Cluster expansion of a lattice gas on the quartz net: how to share the energy among clusters

The infinite quartz net has sites (1,0,0), (0,1,1), (1,1,2), repeated with periods (2,0,0), (0,2,0) and (0,0,3), with metric R² = 2x² + 2xy + 2y² + z². Each site has an occupation n = 0 or 1, and H = Σ V nᵢnⱼ + Σ W nᵢnⱼnₖ − Σ μ nᵢ, counting each pair once, with couplings labelled by symmetry class. W₁ acts on every image of the right triangle (1,0,0), (0,1,1), (1,1,2) (2 per site). W₂ acts on every image of the triangle (1,0,0), (−1,2,0), (0,1,1) (2 per site).

class | R² | example | pairs per site
1 | 3 | (1,0,0) to (0,1,1) | 2
2 | 6 | (1,0,0) to (1,1,2) | 2

Bound the ground-state energy per site, E₀, for (V₁, V₂, W₁, W₂, μ) = (8, 8, 1, 1, 38), (8, 3, −1, −1, 20) and (3, 2, 1, −1, 16).

With spatial averages θ = ⟨n⟩, P = ⟨nᵢnⱼ⟩ and T = ⟨nᵢnⱼnₖ⟩, the energy per site is E = 2V₁P₁ + 2V₂P₂ + 2W₁T₁ + 2W₂T₂ − μθ. If a cluster's energy ε averages to E over its symmetry images, then E₀ ≥ min ε. Equal shares divide each coefficient by the number of such terms in the cluster. Optimized shares, from a linear program, move weight between terms that are congruent under the lattice's symmetries. Consistent marginals also allow differences of congruent products that are not in H, which average to zero too. Every bound is checked exactly on all states. The clusters need not be nested, and a site's letter also stands for its value.

sites | cluster | terms in θ, P₁, P₂, T₁, T₂ | states up to symmetry
5 | a (1,0,0), b (−1,2,0), c (0,1,1), d (−1,1,2), e (1,1,2) | 5, 4, 2, 2, 2 | 14
6 | a (1,1,−1), b (1,0,0), c (1,2,0), d (0,1,1), e (2,1,1), f (1,1,2) | 6, 6, 4, 4, 2 | 24
7 | a (1,0,0), b (1,2,0), c (0,1,1), d (2,1,1), e (1,1,2), f (1,0,3), g (1,2,3) | 7, 6, 4, 4, 2 | 72
10 | a (0,1,−2), b (2,1,−2), c (1,1,−1), d (1,0,0), e (1,2,0), f (0,1,1), g (2,1,1), k (1,1,2), l (1,0,3), m (1,2,3) | 10, 10, 8, 8, 4 | 288
11 | a (1,1,−1), b (1,0,0), c (1,2,0), d (0,1,1), e (2,1,1), f (1,1,2), g (1,0,3), k (1,2,3), l (0,1,4), m (2,1,4), o (1,1,5) | 11, 12, 10, 10, 4 | 576

The 6-site cluster can be checked by hand. The table below lists its states up to symmetry, with their sums of the terms in θ, P₁, P₂, T₁, T₂, and their energies.
For (8, 8, 1, 1, 38), equal shares for (θ, P₁, P₂, T₁, T₂) are (−19/3, 8/3, 4, 1/2, 1), which gives ε₁ ≥ −20. Adding −(a + f) + (1/2)(b + c + d + e) − (5/6)(ab + ac + df + ef) + (5/3)(bd + ce), which averages to 0, gives ε₁′ ≥ −44/3.
For (8, 3, −1, −1, 20), equal shares are (−10/3, 8/3, 3/2, −1/2, −1), which gives ε₂ ≥ −8. Adding −(1/6)(a + f) + (1/12)(b + c + d + e) − (1/6)(ab + ac + df + ef) + (1/3)(bd + ce), which averages to 0, gives ε₂′ ≥ −7.
For (3, 2, 1, −1, 16), equal shares are (−8/3, 1, 1, 1/2, −1), which gives ε₃ ≥ −26/3. Adding −(1/3)(a + f) + (1/6)(b + c + d + e), which averages to 0, gives ε₃′ ≥ −8.

abcdef | sums of its terms | 6ε₁ | 6ε₁′ | 6ε₂ | 4ε₂′ | 6ε₃ | 2ε₃′
000000 | 0, 0, 0, 0, 0 | 0 | 0 | 0 | 0 | 0 | 0
000001 | 1, 0, 0, 0, 0 | −38 | −44 | −20 | −14 | −16 | −6
000010 | 1, 0, 0, 0, 0 | −38 | −35 | −20 | −13 | −16 | −5
000011 | 2, 1, 0, 0, 0 | −60 | −68 | −24 | −17 | −26 | −9
000110 | 2, 0, 0, 0, 0 | −76 | −70 | −40 | −26 | −32 | −10
000111 | 3, 2, 0, 0, 1 | −76 | −86 | −34 | −24 | −42 | −14
001001 | 2, 0, 1, 0, 0 | −52 | −55 | −31 | −21 | −26 | −9
001010 | 2, 1, 0, 0, 0 | −60 | −44 | −24 | −14 | −26 | −8
001011 | 3, 2, 1, 1, 0 | −55 | −50 | −22 | −14 | −27 | −9
001100 | 2, 0, 0, 0, 0 | −76 | −70 | −40 | −26 | −32 | −10
001101 | 3, 1, 1, 0, 0 | −74 | −79 | −35 | −24 | −36 | −12
001110 | 3, 1, 0, 0, 0 | −98 | −79 | −44 | −27 | −42 | −13
001111 | 4, 3, 1, 1, 1 | −71 | −68 | −32 | −21 | −43 | −14
011001 | 3, 0, 2, 0, 0 | −66 | −66 | −42 | −28 | −36 | −12
011011 | 4, 2, 2, 1, 0 | −69 | −61 | −33 | −21 | −37 | −12
011110 | 4, 2, 0, 0, 0 | −120 | −88 | −48 | −28 | −52 | −16
011111 | 5, 4, 2, 2, 1 | −66 | −50 | −30 | −18 | −44 | −14
100001 | 2, 0, 0, 0, 0 | −76 | −88 | −40 | −28 | −32 | −12
100011 | 3, 1, 1, 0, 0 | −74 | −88 | −35 | −25 | −36 | −13
100111 | 4, 2, 2, 0, 1 | −66 | −82 | −36 | −26 | −46 | −16
101011 | 4, 3, 2, 2, 0 | −50 | −56 | −20 | −14 | −28 | −10
101101 | 4, 2, 2, 0, 0 | −72 | −88 | −30 | −22 | −40 | −14
101111 | 5, 4, 3, 2, 1 | −42 | −50 | −21 | −15 | −38 | −13
111111 | 6, 6, 4, 4, 2 | −12 | −12 | −12 | −8 | −36 | −12

For (8, 8, 1, 1, 38), take vacancies only where x − y ≡ 0 mod 3 (9-site cell, space group P6₂22). Its moments (θ, P₁, P₂, T₁, T₂) are (2/3, 1/3, 1/3, 0, 0), so E₀ ≤ −44/3. The table gives a lowest state of each cluster under equal shares, and its lower bounds. Gaps, in brackets, are relative to the ordering energy (a uniformly random configuration’s energy minus this one’s), −21/2 + 44/3 = 25/6. An entry “same” repeats the bound to its left.

sites | lowest state | equal | optimized | marginals
5 | 00011 | −76/5 (13%) | −15 (8.0%) | same
6 | 011110 | −20 (128%) | −44/3 | same
7 | 1100011 | −152/7 (169%) | −15 (8.0%) | −44/3
10 | 1101111011 | −96/5 (109%) | −44/3 | same
11 | 01111011110 | −3152/165 (106%) | −44/3 | same

So E₀ = −44/3. On 5 sites equal shares pick 00011, which, averaged over the cluster's symmetries, gives ⟨c⟩ = 0 but ⟨a⟩ = 1/2, although these are congruent. On 7 sites optimized shares still allow 0001110 (1/2), 1100011 (1/4) and 1111000 (1/4), which give ⟨ab⟩ = 1/2 but ⟨fg⟩ = 1/4.

For (8, 3, −1, −1, 20), take particles only where z ≡ 0 mod 2 (6-site cell, space group P6₄22). Its moments are (1/2, 0, 1/2, 0, 0), so E₀ ≤ −7. Gaps, in brackets, are relative to the ordering energy, −5 + 7 = 2. Consistent marginals gain nothing over optimized shares on these clusters.

sites | lowest state | equal | optimized
5 | 11011 | −10 (150%) | −7
6 | 011110 | −8 (50%) | −7
7 | 1100011 | −80/7 (221%) | −7
10 | 1100011011 | −21/2 (175%) | −7
11 | 01100011110 | −272/33 (62%) | −7

So E₀ = −7.

For (3, 2, 1, −1, 16), take vacancies only where x + y ≡ 0 mod 2 (3-site cell, space group C222). Its moments are (2/3, 1/3, 1/3, 0, 1/3), so E₀ ≤ −8. Gaps, in brackets, are relative to the ordering energy, −11/2 + 8 = 5/2. Consistent marginals gain nothing over optimized shares on these clusters.

sites | lowest state | equal | optimized
5 | 11011 | −44/5 (32%) | −8
6 | 011110 | −26/3 (27%) | −8
7 | 1111011 | −68/7 (69%) | −8
10 | 1101111011 | −48/5 (64%) | −8
11 | 01111011110 | −486/55 (33%) | −8

So E₀ = −8.

The linear programs for the two largest clusters took 0.1 s on 10 sites and 0.2 s on 11 sites.